⁴⁵Ti in the f7/2–p3/2–p1/2–f5/2 shell model with a quadrupole force, spin 9/2

⁴⁵Ti is modelled as two protons and three neutrons outside an inert ⁴⁰Ca core, in the finite basis of the orbits 0f7/2, 1p3/2, 1p1/2 and 0f5/2 at ε = 0, 2.1, 4 and 6.5 MeV. They interact only through the force −0.06 MeV·(r₁r₂/b²)² P₂(cos θ₁₂) between distinct nucleons, for oscillator orbitals of length b. Bound E, the lowest of the 3,192 levels with spin I = 9/2.

After allowing for any numerical error, bounds are rounded outwards (lower ones down, upper ones up). Gaps come from the printed numbers.

Some diagonal elements of the interaction V, in MeV:
f7/2–f7/2, J = 0…7: −0.289, −0.234, −0.135, −0.014, 0.096, 0.152, 0.096, −0.135
f7/2–p3/2, J = 2…5: −0.167, 0.027, 0.243, −0.297 (T = 0) and −0.180, 0.089, 0.058, 0.135 (T = 1)
p3/2–p3/2, J = 0…3: −0.243, −0.049, 0.146, −0.049
Between J = 0 pairs in f7/2, p3/2, p1/2, f5/2, V ≈ [−0.289, −0.305, 0, −0.040; −0.305, −0.243, −0.344, −0.059; 0, −0.344, 0, −0.291; −0.040, −0.059, −0.291, −0.278].

Average over all determinants of protons (f7/2)², neutrons (f7/2)³. Pair counts times means of the unrounded V, isospin 0 then 1, are 3.375·(−0.0321) + 6.625·0.0413 for f7/2–f7/2. With Σε = 0, this centroid, taken without regard to spin, is 0.17.

H is the sum over 10 pairs of V + (ε₁ + ε₂)/4, whose lowest eigenvalues, with their (J, T), are at least −0.374 (0, 1), −0.303 (1, 0), −0.210 (2, 1) and −0.136 (7, 0). So E ≥ 10·(−0.374) ≥ −3.74. By Sasaki's bound one pair state holds at most (5 − 1)/2 = 2 pairs, so filling the multiplets gives E ≥ 6·(−0.374) + 4·(−0.303) ≥ −3.46.

Minimizing ⟨H⟩ over two-body density matrices that obey necessary conditions gives a lower bound. Coupled to good angular momentum, the matrix has 195 entries, with ⟨I²⟩ = 99/4 (which fixes the spin only on average) and ⟨T²⟩ ≥ 3/4. D, Q and G require ⟨O†O⟩ ≥ 0 for O = aa, a†a† and a†a, and T1 and T2 require ⟨O†O + OO†⟩ ≥ 0 for a†a†a† and a†a†a, in blocks labelled by the rank and isospin of O. Where a row's optimum clearly violates a block not yet imposed, one is named.
conditions | blocks, largest size | E ≥ | gap | violated eigenvalue | time
D | 14, 8 | −2.47 | 154% | G(5, 0): −0.31 | 60 ms
DQ | 28, 8 | −2.47 | 154% | G(5, 0): −0.31 | 0.1 s
DG | 30, 13 | −1.56 | 66% | T2(9/2, 1/2): −0.064 | 0.2 s
DQG | 44, 13 | −1.56 | 66% | T2(9/2, 1/2): −0.064 | 0.4 s
+T1 | 63, 61 | −1.56 | 66% | T2(9/2, 1/2): −0.064 | 3 s
+T2 | 84, 183 | −1.42 | 53% | – | 51 s
From above, diagonalization (11,647 states, 4 s) gives −0.87. So −1.42 ≤ E ≤ −0.87 MeV, with the lower bound from the +T2 row, whose own certificate isn't printed. Gaps to that upper bound are shares of 1.04 MeV, the trial state's gain below the centroid.

In the trial state, the DQG certificate's squares make up its gap of 0.69 MeV (G 57%, D 43%). Of its 16 G blocks, these matter most. Listed, from unrounded values, are the lowest eigenvalue at the DQ optimum, the MeV lost if the block is dropped, and its squares' value in the trial state.
block | eigenvalue | loss | value
(1, 1) | −0.28 | 0.098 | 0.14
(3, 0) | −0.24 | 0.080 | 0.21
(1, 0) | −0.10 | 0.025 | 0.02
(2, 0) | −0.15 | 0.012 | 0.02

The orbits' occupations (uncertified), and the number of pairs in the fullest J = 0 isotriplet:
optimum | f7/2 | p3/2 | p1/2 | f5/2 | pairs
DQ | 4.73 | 0.26 | 0.01 | 0.002 | 5.35
DQG | 4.81 | 0.18 | 0.001 | 0.003 | 2.03
+T1 | 4.81 | 0.18 | 0.001 | 0.003 | 2.03
+T2 | 4.81 | 0.18 | 0.001 | 0.003 | 1.61
diagonalization | 4.91 | 0.09 | <0.001 | 0.004 | 0.51

The lowest level of each of these spins, with the same H, has these two lower bounds and upper bound:
I | DQG | +T2 | E ≤
1/2 | −1.67 | −1.54 | −0.77
3/2 | −1.67 | −1.54 | −1.03
5/2 | −1.65 | −1.52 | −1.17
7/2 | −1.61 | −1.48 | −1.13
9/2 | −1.56 | −1.42 | −0.87
11/2 | −1.48 | −1.35 | −0.92
13/2 | −1.39 | −1.25 | −0.62
These figures can't order I = 1/2, 3/2, 7/2, 9/2, 11/2 or 13/2 against I = 5/2. A mixture of the I = 7/2 and 11/2 trial states has the same ⟨I²⟩ as I = 9/2 and an energy of at most −1.03, so no further positivity condition could lift that spin's bound above that energy.